Forces and potentials from energy bounds for ¹A₁, ³B₂ and ¹B₂ in Li₂H₂⁶⁺ (butterfly, R = 1.25 bohr)

Two electrons move in the continuum around fixed nuclei: two equilateral triangles of side R share the edge H(1)–H(2) and have their tips at Li(1) and Li(2), with a dihedral angle of 120°, where R = 1.25. In atomic units Ĥ = h₁ + h₂ + 1/r₁₂, with h = −∇²/2 − 1/r_H(1) − 1/r_H(2) − 3/r_Li(1) − 3/r_Li(2). Energies omit the nuclear repulsion, 1/1.25 + 4·3/1.25 + 9/1.875 = 15.2. The point group is C2v, with H(1) at (0.63, 0, −0.41), H(2) at (−0.63, 0, −0.41), Li(1) at (0, 0.94, 0.14) and Li(2) at (0, −0.94, 0.14). In each of the sectors ¹A₁ (totally symmetric), ³B₂ (transforming like y) and ¹B₂, the levels are E₀ ≤ E₁ ≤ …, with each multiplet counted once. What does an enclosure of E₀ prove about the exact state?

Bounds are rounded outwards (lower ones and ρ down, upper ones up), and the factor 2λ + 2c − s is rounded up. Relative widths come from the printed numbers.

Certified lower bounds on the levels of h include −8.008 (1a₁), −7.596 (1b₂), −5.104 (2a₁) and −4.182 (3a₁). Their sums bound the levels of Ĥ, as the repulsion is positive. Bazley's projection, 1/r₁₂ ≥ (Q r₁₂ Q)⁻¹ with Q spanned by the pairs of 28 orbitals, restores part of it:

sector | some low configurations without repulsion | Bazley's E₀ ≥ | Bazley's E₁ ≥
¹A₁ | (1a₁)² −16.016, (1b₂)² −15.192, 1a₁ 2a₁ −13.112 | −15.166 | −13.913
³B₂ | 1a₁ 1b₂ −15.604, 1b₂ 2a₁ −12.700, 1b₂ 3a₁ −11.778 | −15.016 | −11.960
¹B₂ | 1a₁ 1b₂ −15.604, 1b₂ 2a₁ −12.700, 1b₂ 3a₁ −11.778 | −14.080 | −11.772

A normalized ψ of K correlated Gaussians has λ = ⟨Ĥ⟩ and r = (Ĥ − λ)ψ. Even with half its kinetic energy, h is certified to stay above −14.1. So with T the electrons' kinetic energy and any s > 0, Ĥ + c ≥ (T + s)/2 for c = 28.2 + s/2. Given ρ ≤ E₁ and μ ≥ ⟨r|(Ĥ + c)⁻¹|r⟩, the weighted Temple inequality bounds λ − E₀ by ε = μ(ρ + c)/(ρ − λ). Where Bazley's bound on E₀ is closer, ε is the distance to that. The part χ of ψ orthogonal to the exact state lies above ρ and has ⟨χ|Ĥ − E₀|χ⟩ ≤ ε, so ‖χ‖² ≤ b = ε/(ρ − λ) and ⟨χ|T|χ⟩ ≤ τ = 2ε + (2λ + 2c − s)b. By hydrogen's inequality ⟨χ|1/r|χ⟩ ≤ ‖χ‖‖∇χ‖, its 1/r₁₂ is at most √(bτ), and its Σ1/r over both electrons twice that. For an operator A ≥ 0, √⟨A⟩ obeys the triangle inequality, so the exact mean lies between the two values (√⟨ψ|A|ψ⟩ ± √⟨χ|A|χ⟩)², once the larger is divided by 1 − b. Each step is rounded outwards, with μ covering the rounding of λ, and each ± has one more unit in its last digit for the rounding of the root before it.

¹A₁ has ρ = −13.913, s = 5 and c = 30.7. Some smaller bases give:

K | λ | μ | ε | b | τ | √(T in ψ) ± √τ | exact T
32 | −15.1350 | 0.00147 | 0.0202 | 0.0166 | 0.475 | 2.817 ± 0.691 | [4.5, 12.6]
64 | −15.13555 | 0.000155 | 0.00213 | 0.00175 | 0.0500 | 2.817 ± 0.225 | [6.7, 9.3]
128 | −15.135612 | 1.56×10⁻⁵ | 0.000215 | 0.000176 | 0.00503 | 2.8167 ± 0.0711 | [7.53, 8.35]

At K = 256 (110 s), λ = −15.1356176 and μ = 2.44×10⁻⁶. Rounding up, ε = 0.0000336, b = 0.0000336/1.2226176 = 2.75×10⁻⁵, τ = 2·0.0000336 + 26.13·2.75×10⁻⁵ = 0.000786 and √(bτ) = 0.000148.

A | mean in ψ | its root ± √(bound in χ) | exact mean | relative width
T | 7.93354 | 2.8167 ± 0.0282 | [7.77, 8.10] | 4.2%
1/r₁₂ | 0.69545 | 0.8339 ± 0.0123 | [0.675, 0.717] | 6.0%
Σ1/r_H(1) | 1.78586 | 1.3364 ± 0.0174 | [1.739, 1.833] | 5.3%
Σ1/r_Li(1) | 3.36548 | 1.8345 ± 0.0174 | [3.30, 3.43] | 3.9%

³B₂ has ρ = −11.96, s = 5 and c = 30.7. Some smaller bases give:

K | λ | μ | ε | b | τ | √(T in ψ) ± √τ | exact T
16 | −14.9946 | 0.00414 | 0.0214 | 0.00706 | 0.230 | 2.978 ± 0.481 | [6.2, 12.1]
32 | −14.99609 | 0.000467 | 0.00289 | 0.000952 | 0.0310 | 2.978 ± 0.178 | [7.8, 10.0]
64 | −14.996256 | 5.32×10⁻⁵ | 0.000329 | 0.000109 | 0.00354 | 2.9777 ± 0.0596 | [8.51, 9.23]

At K = 128 (27 s), λ = −14.9962739 and μ = 6.02×10⁻⁶. Rounding up, ε = 0.0000372, b = 0.0000372/3.0362739 = 1.23×10⁻⁵, τ = 2·0.0000372 + 26.41·1.23×10⁻⁵ = 0.000400 and √(bτ) = 7.02×10⁻⁵.

A | mean in ψ | its root ± √(bound in χ) | exact mean | relative width
T | 8.86696 | 2.9777 ± 0.0201 | [8.74, 8.99] | 2.8%
1/r₁₂ | 0.583244 | 0.76370 ± 0.00839 | [0.570, 0.597] | 4.6%
Σ1/r_H(1) | 1.71280 | 1.3087 ± 0.0120 | [1.681, 1.745] | 3.7%
Σ1/r_Li(1) | 3.50348 | 1.8718 ± 0.0120 | [3.458, 3.549] | 2.6%

¹B₂ has ρ = −11.772, s = 5 and c = 30.7. Some smaller bases give:

K | λ | μ | ε | b | τ | √(T in ψ) ± √τ | exact T
32 | −13.9379 | 0.00156 | 0.0137 | 0.00633 | 0.208 | 2.698 ± 0.458 | [5.0, 10.1]
64 | −13.93851 | 0.000170 | 0.00149 | 0.000688 | 0.0227 | 2.698 ± 0.152 | [6.4, 8.2]
128 | −13.938569 | 2.06×10⁻⁵ | 0.000180 | 8.31×10⁻⁵ | 0.00274 | 2.6982 ± 0.0525 | [6.99, 7.57]

At K = 256 (110 s), λ = −13.9385758 and μ = 3.43×10⁻⁶. Rounding up, ε = 0.0000300, b = 0.0000300/2.1665758 = 1.39×10⁻⁵, τ = 2·0.0000300 + 28.53·1.39×10⁻⁵ = 0.000457 and √(bτ) = 7.98×10⁻⁵.

A | mean in ψ | its root ± √(bound in χ) | exact mean | relative width
T | 7.28022 | 2.6982 ± 0.0215 | [7.16, 7.40] | 3.3%
1/r₁₂ | 1.491623 | 1.22132 ± 0.00895 | [1.469, 1.514] | 3.0%
Σ1/r_H(1) | 1.80431 | 1.3432 ± 0.0128 | [1.769, 1.839] | 3.9%
Σ1/r_Li(1) | 3.18363 | 1.7843 ± 0.0128 | [3.138, 3.230] | 2.9%

The total energy E is E₀ ∈ [λ − ε, λ] plus the centres' own 15.2. The virial theorem gives the force on a uniform stretch, −R dE/dR = E + ⟨T⟩:

state | E | E + ⟨T⟩ | dE/dR | the frame tends to
¹A₁ | [0.0643, 0.0644] | [7.8343, 8.1644] | [−6.54, −6.26] | expand
³B₂ | [0.2036, 0.2038] | [8.9436, 9.1938] | [−7.36, −7.15] | expand
¹B₂ | [1.2613, 1.2615] | [8.4213, 8.6615] | [−6.93, −6.73] | expand

The exact means are ordered (with chains of overlapping ones in braces) as follows.
T: ¹B₂ < ¹A₁ < ³B₂
1/r₁₂: ³B₂ < ¹A₁ < ¹B₂
Σ1/r_H(1): {³B₂, ¹A₁, ¹B₂}, where ³B₂ lies below ¹B₂
Σ1/r_Li(1): ¹B₂ < ¹A₁ < ³B₂